Closed walks for free fermions on an infinite decorated chain of three sites per cell

Each site has one fermion mode, and the number of particles is free. H is the sum of h over all shifts of the site numbers by multiples of 3. Enclose the ground-state energy per cell, e₀, for
  (a) h = (−c₁†c₂ − c₁†c₃ − c₂†c₃ − c₂†c₅ − c₃†c₅ + h.c.) + c₁†c₁ + c₂†c₂ + c₃†c₃
  (b) h = (−c₁†c₂ − c₁†c₃ − c₂†c₃ − c₂†c₅ + c₃†c₅ + h.c.)
  (c) h = (−c₁†c₂ − 2c₁†c₃ − 2c₂†c₃ + c₂†c₅ − 2c₃†c₅ + h.c.)
  (d) h = (−c₁†c₂ − 2c₁†c₃ + c₂†c₃ + c₂†c₅ − c₃†c₅ + h.c.)

Bounds, including intermediate ones, are rounded outwards (lower ones down, upper ones up). Percentages come from the rounded numbers as printed.

(a) Let T be the one-particle matrix, with traces per cell. Filling its negative levels gives e₀ = (tr T − S)/2, with S = tr |T|. S is bounded through the traces of powers of T, which are sums over closed walks. Here tr T = 3. Applied to each site's unit vector, T, T² and T³ give the nonzero amplitudes (with × marking repeats)
  site 1: {−1 ×2, 1}, {−1 ×2, 1 ×2, 2, 3}, {−7, −5, −2 ×4, −1 ×2, 1 ×2, 4, 5}
  site 2: {−1 ×5, 1}, {−1 ×4, 1 ×5, 2, 6}, {−10 ×2, −8, −7, −4, −2, −1 ×5, 1 ×4, 4, 10}
  site 3: {−1 ×3, 1}, {−1 ×2, 1 ×5, 4}, {−8, −5, −4, −2, −1 ×5, 1 ×2, 6}
Their squared norms add up to tr T² = 3 + 6 + 4 = 13, tr T⁴ = 17 + 49 + 23 = 89 and tr T⁶ = 135 + 458 + 152 = 745. By Hölder's inequality, √((tr T²)³/tr T⁴) ≤ S ≤ √(n tr T²) for n sites. That is √(13³/89) ≤ S ≤ √(3·13), or 4.9684 ≤ S ≤ 6.2450.

By the rows' sums of absolute values, every level has a size x between 0 and 6. Sum over the levels a polynomial that is nonnegative there, and whose only odd power is x:
  (x − 2)²(6 − x)(x + 10) = −x⁴ + 72x² − 256x + 240, so S ≤ (−89 + 72·13 + 240·3)/256 = 1567/256 ≤ 6.1211
  (x² − 5x + 6)²(x² + 10x + 31) = x⁶ − 32x⁴ + 583x² − 1500x + 1116, so S ≤ (745 − 32·89 + 583·13 + 1116·3)/1500 = 2206/375 ≤ 5.8827
Finally, e₀ = (3 − S)/2.

Hence −1.4414 ≤ e₀ ≤ −0.9842, a gap of 18% of the upper bound's depth below the spectrum's mean (at 3/2). A grid of wavevectors gives −1.337 (uncertified).

(b) Here tr T = 0. Applied to each site's unit vector, T, T² and T³ give the nonzero amplitudes
  site 1: {−1 ×2}, {−1, 1 ×3, 2}, {−5, −3, −2, −1, 1}
  site 2: {−1 ×4, 1}, {−1 ×3, 1 ×6, 5}, {−8 ×2, −7, −5, −2, −1 ×4, 1 ×2, 2 ×3, 6}
  site 3: {−1 ×2, 1}, {−1 ×4, 1 ×3, 3}, {−7, −3, −2, −1 ×3, 1 ×5, 6}
So tr T² = 2 + 5 + 3 = 10, tr T⁴ = 8 + 34 + 16 = 58 and tr T⁶ = 40 + 260 + 106 = 406. By Hölder's inequality, √(10³/58) ≤ S ≤ √(3·10), or 4.1522 ≤ S ≤ 5.4773.

Now x ≤ 5:
  (x − 2)²(5 − x)(x + 9) = −x⁴ + 57x² − 196x + 180, so S ≤ (−58 + 57·10 + 180·3)/196 = 263/49 ≤ 5.3674
  (x² − 4x + 3)²(x² + 8x + 19) = x⁶ − 23x⁴ + 235x² − 384x + 171, so S ≤ (406 − 23·58 + 235·10 + 171·3)/384 = 645/128 ≤ 5.0391
  x(2x − 5)²(5 − x)(8x² + 80x + 225) = −32x⁶ + 1300x⁴ − 18125x² + 28125x, so S ≥ (32·406 − 1300·58 + 18125·10)/28125 ≥ 4.2254
Finally, e₀ = −S/2.

Hence −2.5196 ≤ e₀ ≤ −2.1127, a gap of 19% of the upper bound's depth below the spectrum's mean (at 0). A grid of wavevectors gives −2.408.

(c) Here tr T = 0. Applied to each site's unit vector, T, T² and T³ give the nonzero amplitudes
  site 1: {−2, −1}, {−1, 2 ×2, 3, 4, 5}, {−24, −11, −8, −6 ×2, −3 ×2, −1, 2, 3}
  site 2: {−2 ×2, −1, 1 ×2}, {−2 ×3, −1, 1 ×2, 3, 4 ×3, 11}, {−38, −36, −11, −10, −8, −2 ×2, −1, 1 ×2, 3, 8 ×3, 17 ×2}
  site 3: {−2 ×3}, {−2 ×3, 2 ×2, 4 ×2, 12}, {−38, −36, −24, −10, −8, −6 ×2, −2 ×2, 2, 4 ×4}
So tr T² = 5 + 11 + 12 = 28, tr T⁴ = 59 + 193 + 196 = 448 and tr T⁶ = 865 + 3815 + 3628 = 8308. By Hölder's inequality, √(28³/448) ≤ S ≤ √(3·28), or 7 ≤ S ≤ 9.1652.

Now x ≤ 7:
  (x − 3)²(7 − x)(x + 13) = −x⁴ + 118x² − 600x + 819, so S ≤ (−448 + 118·28 + 819·3)/600 = 8.855
  (x² − 6x + 7)²(x² + 12x + 43) = x⁶ − 51x⁴ + 1191x² − 3024x + 2107, so S ≤ (8308 − 51·448 + 1191·28 + 2107·3)/3024 ≤ 8.3099
Finally, e₀ = −S/2.

Hence −4.1550 ≤ e₀ ≤ −3.5, a gap of 19% of the upper bound's depth below the spectrum's mean (at 0). A grid of wavevectors gives −3.990.

(d) Here tr T = 0. Applied to each site's unit vector, T, T² and T³ give the nonzero amplitudes
  site 1: {−2, −1}, {−2, −1 ×2, 1 ×2, 5}, {−13, −7, −1 ×5, 1 ×4, 4}
  site 2: {−1 ×2, 1 ×3}, {−2, −1 ×4, 1 ×6, 5}, {−8, −7, −2 ×2, −1 ×4, 1 ×4, 2, 7 ×2, 10}
  site 3: {−2, −1, 1}, {−1 ×4, 1 ×4, 6}, {−13, −8, −1 ×3, 1 ×4, 2 ×2, 10}
So tr T² = 5 + 5 + 6 = 16, tr T⁴ = 33 + 39 + 44 = 116 and tr T⁶ = 243 + 331 + 348 = 922. By Hölder's inequality, √(16³/116) ≤ S ≤ √(3·16), or 5.9422 ≤ S ≤ 6.9283.

Now x ≤ 5:
  (x − 2)²(5 − x)(x + 9) = −x⁴ + 57x² − 196x + 180, so S ≤ (−116 + 57·16 + 180·3)/196 = 334/49 ≤ 6.8164
  (x² − 4x + 3)²(x² + 8x + 19) = x⁶ − 23x⁴ + 235x² − 384x + 171, so S ≤ (922 − 23·116 + 235·16 + 171·3)/384 = 2527/384 ≤ 6.5808
  x(2x − 5)²(5 − x)(8x² + 80x + 225) = −32x⁶ + 1300x⁴ − 18125x² + 28125x, so S ≥ (32·922 − 1300·116 + 18125·16)/28125 ≥ 5.9983
Finally, e₀ = −S/2.

Hence −3.2904 ≤ e₀ ≤ −2.9991, a gap of 9.7% of the upper bound's depth below the spectrum's mean (at 0). A grid of wavevectors gives −3.214.